Band bottom of a hexagonal array of quantum dots with space group P3₂12

A particle in the infinite continuum has H = −∇²/(4π²) + V. The cell is spanned by two unit vectors 120° apart and a perpendicular one of length 1. With centres in fractional coordinates, V = −2 in balls of radius 0.22 centred at (0.4, 0.2, 0), (0.8, 0.2, 2/3) and (0.8, 0.6, 1/3); and V = 0 elsewhere. Bound its least energy E₀.

Bounds are rounded outwards (lower ones down, upper ones up), and each term in a sum's upper bound is rounded up. Percentage widths come from the printed numbers.

The balls fill f = 3×(4π/3)×0.22³/(√3/2) ≈ 0.154507 of the cell. So ⟨V⟩ ≈ −0.30901, its variance is σ² ≈ 0.5225, and −2 ≤ E₀ ≤ −0.309. Wave vectors are listed in the reciprocal basis, so exp(2πi G·r) is periodic for integers G = (h, j, l), and |G|² = (4/3)[h² + hj + j² + 0.75l²]. The ground state is periodic, and every wave but the constant has kinetic energy t = |G|² ≥ 1. Temple's bound fails, since 1 − 2 doesn't exceed ⟨V⟩. Capping all those t at 1 lowers H to 1 + V minus the projector on the constant. So E is a lower bound if 1 + V − E is positive, with harmonic mean at least 1. At E = −1.248 that mean is 1/(0.154507/0.248 + 0.845493/2.248) ≈ 1.0009.

The Fourier coefficients are V(G) = V f F S, where F = 3(sin x − x cos x)/x³ at x = 2π|G| × radius, and S is the mean of exp(−2πi G·r) over the centres. Let w sum |V(G)|² over a set of equivalent G, so that by Parseval the w total σ². Among the first shells, it vanishes for (0, 0, 1) and (0, 0, 2). Off the constant, H ≥ t − 2, so by the Schur complement any E below −1 with Σ w/(t − 2 − E) ≤ ⟨V⟩ − E is a lower bound. Try E = −1.001, with F and w calculated from unrounded values:

G | count | t | x | F | S | w | w/(t − 0.999) ≤
(1, 0, 0) | 6 | 4/3 | 1.60 | 0.767 | −0.064 + 0.438i | 0.06612 | 0.1978
(1, 0, 1) | 12 | 7/3 | 2.11 | 0.620 | −0.373 − 0.513i | 0.1768 | 0.1326
(1, 1, 0) | 6 | 4 | 2.76 | 0.417 | −0.206 | 0.00423 | 0.0015
(2, −1, 1) | 6 | 5 | 3.09 | 0.319 | −0.132 − 0.228i | 0.00405 | 0.0011
(1, 1, 1) | 6 | 5 | 3.09 | 0.319 | −0.471 + 0.816i | 0.05170 | 0.0130
(2, 0, 0) | 6 | 16/3 | 3.19 | 0.289 | −0.436 + 0.709i | 0.03323 | 0.0077
(1, 0, 2) | 12 | 16/3 | 3.19 | 0.289 | −0.373 − 0.513i | 0.03856 | 0.0089

The remaining 0.148, or 28% of σ², has t ≥ 19/3 and adds at most 0.0278. The total, 0.3904, is under ⟨V⟩ − E ≥ 0.6919, so E₀ ≥ −1.001, which beats −1.248.

In real space, cut out a ball of radius 0.26 around each dot, with a free (Neumann) wall, which can only lower the energy. These don't overlap, and H ≥ 0 between them. At E = −1.274 the radial solution sin(qr)/r has q ≈ 5.3536, no node, and u′/u ≈ −2.3260 at r = 0.22. The outer solution, with decay rate 7.092 and no slope at the wall, has the lower value −2.3263 there. Joined, they make a positive u with Hu ≥ Eu, so E₀ ≥ −1.274, which is no better than −1.001.

Now keep all waves below t = Λ, and write [g] for a function's matrix in them. Schur's bound subtracts ([V²] − [V]²)/(Λ − 2 − E) from [V]. Capping the kinetic energy at Λ replaces [V] by [1/(Λ + V − E)]⁻¹ − Λ + E, since a positive g is at least [1/g]⁻¹. Either way, E is a lower bound if t plus that matrix has no eigenvalue below E.

waves | Λ | Ritz (upper) | Schur | capped | width/(⟨V⟩ − E₀) | time
1 | 1 | −0.30 | −1.46 | −1.25 | 416% | 6 ms
21 | 4 | −0.46 | −0.69 | −0.63 | 74% | 7 ms
59 | 19/3 | −0.522 | −0.584 | −0.572 | 22% | 14 ms
145 | 12 | −0.532 | −0.553 | −0.552 | 8.8% | 64 ms
405 | 25 | −0.5362 | −0.5424 | −0.5421 | 2.6% | 0.8 s
1057 | 44 | −0.5372 | −0.5399 | −0.5399 | 1.2% | 12 s

So −0.5399 ≤ E₀ ≤ −0.5372. The table's percentages take ⟨V⟩ − E₀ as 0.22819. From 145 waves on, the width falls about as Λ^−1.5. The Ritz state has kinetic energy 0.29, and 42% of its weight in the balls, which fill 15%.

Second-order perturbation theory has Σw/t ≈ 0.0496 + 0.0758 + 0.0011 + 0.0008 + 0.0103 + 0.0062 + 0.0072, plus at most 0.0234. Its energy, in [−0.484, −0.460], is provably too high.

At other strengths:

V scaled by | ⟨V⟩ | capped, one wave | E₀ from 405 waves
−1 | 0.309 | 0.106 | [0.1995, 0.2014]
0.25 | −0.077 | −0.124 | [−0.0883, −0.0880]
1 | −0.309 | −1.248 | [−0.5421, −0.5362]
4 | −1.236 | −7.173 | [−4.976, −4.897]